A ±J spin glass on the square lattice, repeating every 30 sites

The infinite square lattice consists of the integer points (x, y), with metric R² = x² + y². Spins σ = ±1 have H = −Σ J σσ′, with bonds on the pairs at R² = 1. The couplings have periods (6,0) and (0,5). Counting x from 0 along each row, the rows y = 0 to 4 of a cell are abcdef, ghijkl, mnopqr, stuvwx, yzABCD. Two letters name a bond, which may cross into the next cell. Unless listed, J = 1.

Sample 1: J = −1 on ab, ag, fl, jp, mn, no, qr.
Sample 2: J = −1 on af, bh, bz, ci, cA, ef, fD, gl, hn, ij, mr, ou, pq, qw, sx, vw, AB.
Sample 3: J = −1 on cd, ci, de, dB, ef, fD, kq, pv, tz, uv, uA, wx.
Sample 4: J = −1 on af, bh, dj, ef, gl, hn, ij, jk, mn, no, pq, st, sx, uA, vw, vB, yD, BC.

Bound each sample's ground-state energy per cell, E₀, over all configurations of the infinite lattice.

Per cell, E = −S + 2W, where S is the sum of the strengths |J|, and W is that sum over the broken (positive) terms. A loop with a negative product of J is frustrated: it must break a bond. If such loops are weighted so that those through each term add to at most its strength, their total weight is at most W. Those tried here repeat no letter, and loops must close in the infinite lattice.

Sample 1 has S = 60. Its shortest candidates have 4 terms (abzy, eflk, ghnm, hion, ijpo, jkqp, klrq, mnts, nout, qrxw), and the best weights give W ≥ 6. Breaking ab, hn, jp, kl, nt, qw in every cell would pay for these, but gives aghbzy no break. Allowing up to 6, 8 terms (32, 126 candidates) gives 19/3, 7.
The certificate puts weight 1/2 on abzy, ghnm, hion, ijpo, jkqp, mnts, nout, deflkj, qrxDCw, aghbcAzy, abztsxDf, afDCeklg, eflrxwqk, mrqpvwxs. So E₀ ≥ −60 + 2·7 = −46.
Setting σ = +1 on the whole cell breaks ab, ag, fl, jp, mn, no, qr, so W = 7 and E₀ = −46. The shortest loops proved 86% of W.

Sample 2 has S = 60. Its shortest candidates have 4 terms (abhg, abzy, eflk, ghnm, hion, ijpo, jkqp, nout, opvu, pqwv, qrxw, sxDy, uvBA, vwCB), and the best weights give W ≥ 8. Breaking ab, ef, hn, jp, ou, qw, sx, vB in every cell would pay for these, but gives eklfDC no break. Allowing up to 6, 8 terms (42, 162 candidates) gives 26/3, 9.
The certificate puts weight 1 on abzy, ghnm, ijpo, nout, pqwv, sxDy, uvBA, afekqrlg, djklfDCB. So E₀ ≥ −60 + 2·9 = −42.
Setting σ = +1 only on b, c, d, e, f, j, k, l, q, r, w, x, B, C breaks ab, ef, hn, jp, ou, qw, vB, xD, CD, so W = 9 and E₀ = −42. The shortest loops proved 89% of W. A ground state can break terms with spare strength only at zero density, and here these are bc, bh, cd, ci, cA, de, eC, hi, mr, ms, rx, st, tz, wx, wC, zA.

Sample 3 has S = 60. Its shortest candidates have 4 terms (afDy, bcih, dekj, eflk, jkqp, klrq, pqwv, qrxw, stzy, wxDC), and the best weights give W ≥ 7.
The certificate puts weight 1 on afDy, bcih, dekj, klrq, pqwv, stzy, wxDC. So E₀ ≥ −60 + 2·7 = −46.
Setting σ = +1 only on d, f, l, q, r, v, w, x, y, z, A, B, C, D, and reversing all spins with each step of (6,0) or (0,5), breaks ci, dj, kl, pq, sy, wx, yD, so W = 7 and E₀ = −46.

Sample 4 has S = 60. Its shortest candidates have 4 terms (abhg, bcih, deCB, efDC, eflk, glrm, ijpo, mrxs, nout, stzy, tuAz, vwCB), and the best weights give W ≥ 7.
The certificate puts weight 1 on bcih, eflk, ijpo, mrxs, nout, stzy, vwCB. So E₀ ≥ −60 + 2·7 = −46.
Setting σ = +1 only on j, n, o, p, t, u, v, and reversing all spins with each step of (6,0), breaks bh, ef, io, mr, no, tz, BC, so W = 7 and E₀ = −46.

All this took 0.5 s, with the cell's loops already listed.